Sums of squares for the gap of a qutrit chain with a matrix-product ground state

On an infinite chain with the states |0⟩, |1⟩, |2⟩, Ω has amplitudes ⋯A(s₁)A(s₂)⋯, where
A(0) = [[0,0,0], [0,0,1], [1,0,0]]
A(1) = [[1,−1,0], [0,−1,0], [0,0,1]]
A(2) = [[0,0,1], [0,0,1], [0,0,0]]
In H = Σhᵢ, each h = 3P₁ + P₂ + 3P₃ + P₄ + P₅ acts on 3 adjacent sites. The P's project on the spans of these orthogonal vectors (squared norms in brackets):
P₁: φ₁ = |000⟩ (1); φ₂ = |012⟩ (1); φ₃ = |022⟩ (1); φ₄ = |122⟩ (1); φ₅ = |200⟩ (1); φ₆ = |212⟩ (1); φ₇ = |220⟩ (1); φ₈ = |221⟩ (1); φ₉ = |222⟩ (1)
P₂: φ₁₀ = |002⟩ + |121⟩ (2); φ₁₁ = |011⟩ − |110⟩ (2); φ₁₂ = |002⟩ − |011⟩ + 2|020⟩ − |110⟩ − |121⟩ (8)
P₃: φ₁₃ = |021⟩ − |102⟩ (2); φ₁₄ = |010⟩ + |111⟩ − |201⟩ (3); φ₁₅ = 4|010⟩ + 3|021⟩ + 3|102⟩ − 2|111⟩ + 6|120⟩ + 2|201⟩ (78)
P₄: φ₁₆ = |100⟩ + |210⟩ (2)
P₅: φ₁₇ = |112⟩ − |202⟩ (2); φ₁₈ = |112⟩ + |202⟩ − 2|211⟩ (6)
Bound the bulk gap Δ.

All bounds are rounded outwards (lower ones down, upper ones up). The percentage width comes from the printed bounds, as does the percentage after “at least”, which is rounded down.

The entries of A(s₁)A(s₂)A(s₃) give the 3-site states that occur in Ω:
(1,1): −|100⟩ + |111⟩ + |201⟩ + |210⟩
(1,2): −|111⟩ − |201⟩
(1,3): −|101⟩ + |112⟩ + |202⟩ + |211⟩
(2,1): |001⟩ + |010⟩ − |100⟩ − |120⟩ + |201⟩ + |210⟩
(2,2): −|001⟩ − |111⟩ − |201⟩
(2,3): |002⟩ + |011⟩ − |101⟩ + |110⟩ + |112⟩ − |121⟩ + |202⟩ + |211⟩
(3,1): |011⟩ + |020⟩ + |101⟩ + |110⟩
(3,2): −|101⟩
(3,3): −|010⟩ + |021⟩ + |102⟩ + |111⟩
They span 9 of 27 dimensions. Products of length 3 span all 3×3 matrices and 4 sites have exactly 9 zero-energy states. So on any longer stretch those differ only by their end indices, and Ω is the infinite chain's only one.

The transfer map E(X) = ΣA(s)XA(s)ᵀ is [[1,−1,−1,1,1], [0,−1,0,1,1], [0,0,−1,1,1], [0,0,0,1,2], [1,0,0,0,1]] on X₁₁,X₁₂,X₂₁,X₂₂,X₃₃ and [[1,−1,0,0], [0,−1,1,0], [0,0,1,−1], [1,0,0,−1]] on X₁₃,X₂₃,X₃₁,X₃₂. From (x + 1)²x³(x − 1)(x − 2)(x² − 2) = 0 its top eigenvalue is λ = 2, with left eigenvector L = [[3,−1,0], [−1,1,0], [0,0,3]] and right R = [[1,1,0], [1,2,0], [0,0,1]]. The next in modulus is 1.4142, so the correlation length is 2.89.

Upper bound. Superpose, with phases zˣ = e^(ikx), the states in which site x has B in place of A, where B(0) = 4e₁₁, B(1) = 3e₁₃ − 4e₃₁ + 2e₃₂, B(2) = −e₃₃ in matrix units eᵢⱼ. A term of H feels only the copies with B under it, and each φ with N ≠ 0 contributes:
φ | N = ⟨φ|BAA + zABA + z²AAB⟩ | weight × tr(N†LNR)/‖φ‖²
φ₁ | 4z²e₂₁ | 48
φ₂ | (−2z−z²)e₂₃ | 15 + 12 cos k
φ₃ | −z²e₃₃ | 9
φ₄ | z²e₂₃ | 3
φ₅ | 4z²e₁₁ + 4z²e₂₁ | 96
φ₆ | (−2z−z²)e₁₃ + (−2z−z²)e₂₃ | 30 + 24 cos k
φ₇ | −ze₁₁ − ze₂₁ | 6
φ₈ | −ze₁₃ − ze₂₃ | 6
φ₁₀ | 4z²e₂₁ − 2z²e₂₂ + (−2+3z)e₃₃ | 47/2 − 18 cos k
φ₁₁ | (1−3z−4z²)e₁₁ + (−4z−4z²)e₂₁ + (2z+2z²)e₂₂ + (−2+z+3z²)e₃₃ | 54 + 26 cos k − 28 cos 2k
φ₁₂ | (1−3z−4z²)e₁₁ + 2ze₂₁ − 2ze₂₂ − 3z²e₃₃ | 109/8 + (27/4) cos k − 3 cos 2k
φ₁₃ | (1−4z−z²)e₁₃ + (−z−z²)e₂₃ − 4z²e₃₁ + 2z²e₃₂ | 105 − 9 cos k − 6 cos 2k
φ₁₄ | (−1+3z)e₁₃ + (2z−3z²)e₂₃ + (−3−z)e₃₁ + (1+2z+2z²)e₃₂ | 85 + 28 cos k − 18 cos 2k
φ₁₅ | (−1+6z+3z²)e₁₃ + (5z+9z²)e₂₃ + (−6+14z+12z²)e₃₁ + (−2−4z+2z²)e₃₂ | 641/13 + (197/13) cos k − (348/13) cos 2k
φ₁₆ | 2ze₁₃ + 2ze₂₃ + (1+4z²)e₃₁ | 59/2 + 12 cos 2k
φ₁₇ | (−1−2z−z²)e₃₃ | 9 + 12 cos k + 3 cos 2k
φ₁₈ | (8z+8z²)e₁₁ + (−4z−4z²)e₁₂ + (8z+8z²)e₂₁ + (−4z−4z²)e₂₂ + (−1−2z−z²)e₃₃ | 73/3 + (76/3) cos k + cos 2k
The sum 606.3 + (19069/156) cos k − (855/13) cos 2k, over λ³tr(LR) = 48, is the energy per site: 13.81 at k = 0. Copies 0,1,2,3 sites apart overlap by 17/2, 35/8, 161/48, 119/48, and the Fourier sum of all overlaps is the squared norm per site, 661/16. So Δ ≤ 0.335. The single mode Σₓe^(ikx)(Oₓ − ⟨O⟩)Ω with O = |1⟩⟨2| and k = 0 gives 771/832. Optimizing B on 1, 2, 3, 4 sites (18, 54, 162, 486 parameters, 2 s) gives Δ ≤ 0.331, 0.324, 0.307, 0.306 at k = 0.

Lower bounds. Let εₘ be the least nonzero level of m consecutive terms with open ends. Terms more than 2 apart commute, so their products are ≥ 0, and ‖h‖ ≤ 3. Squaring the block and adding its translates, as Knabe did, then gives Δ ≥ (mεₘ − 2² × 3)/(m − 2), which no length below makes positive. More flexibly, a semidefinite program makes Σᵢⱼhᵢhⱼ/(m − |i − j|) − γΣhᵢ/m + Y⊗1 − 1⊗Y ≥ 0 on the block, where Y acts on the excited states of m − 1 terms, within each class of strings that they connect. Over all translates Y cancels and only distant products are missing, so H² ≥ γH and Δ ≥ γ.
m | largest matrix | εₘ ≥ | unknowns in Y | γ | seconds
3 | 46 | 0.5940 | 318 | fails (≈ −0.026) | 0.2
4 | 135 | 0.6147 | 3422 | 0.228 | 12
5 | 382 | 0.5465 | – | not run | 0.4

What mattered at m = 4. Each version of that inequality is limited by a worst block state (uncertified), whose products at distance 0, 1, … add up to about the best γ, in units of its energy. With Y = 0 it has 28, 18, 31, 23% of its energy on successive terms, whereas Y forces equal shares.
version | % of its energy in the leading parts of h | products by distance | γ
Y = 0 | P₃: 48, P₁: 24, P₂: 14, P₅: 13, the rest: 1 | 2.439, −0.887, −2.086, 0.046 | none
no products beyond distance 2 | P₃: 32, P₁: 28, P₂: 19, P₅: 14, the rest: 7 | 2.203, −0.415, −1.681 | 0.105
full | P₃: 30, P₁: 30, P₂: 19, P₅: 13, the rest: 8 | 2.207, −0.406, −1.648, 0.076 | 0.228
The best trial state puts 30, 18, 32, 7, 13% of its energy in P₁, P₂, P₃, P₄, P₅.

So 0.228 ≤ Δ ≤ 0.306, a width of 25% of the upper bound. The level ε₅ exceeds Δ by at least 78%. A ring of 9 sites has gap 0.303 (uncertified).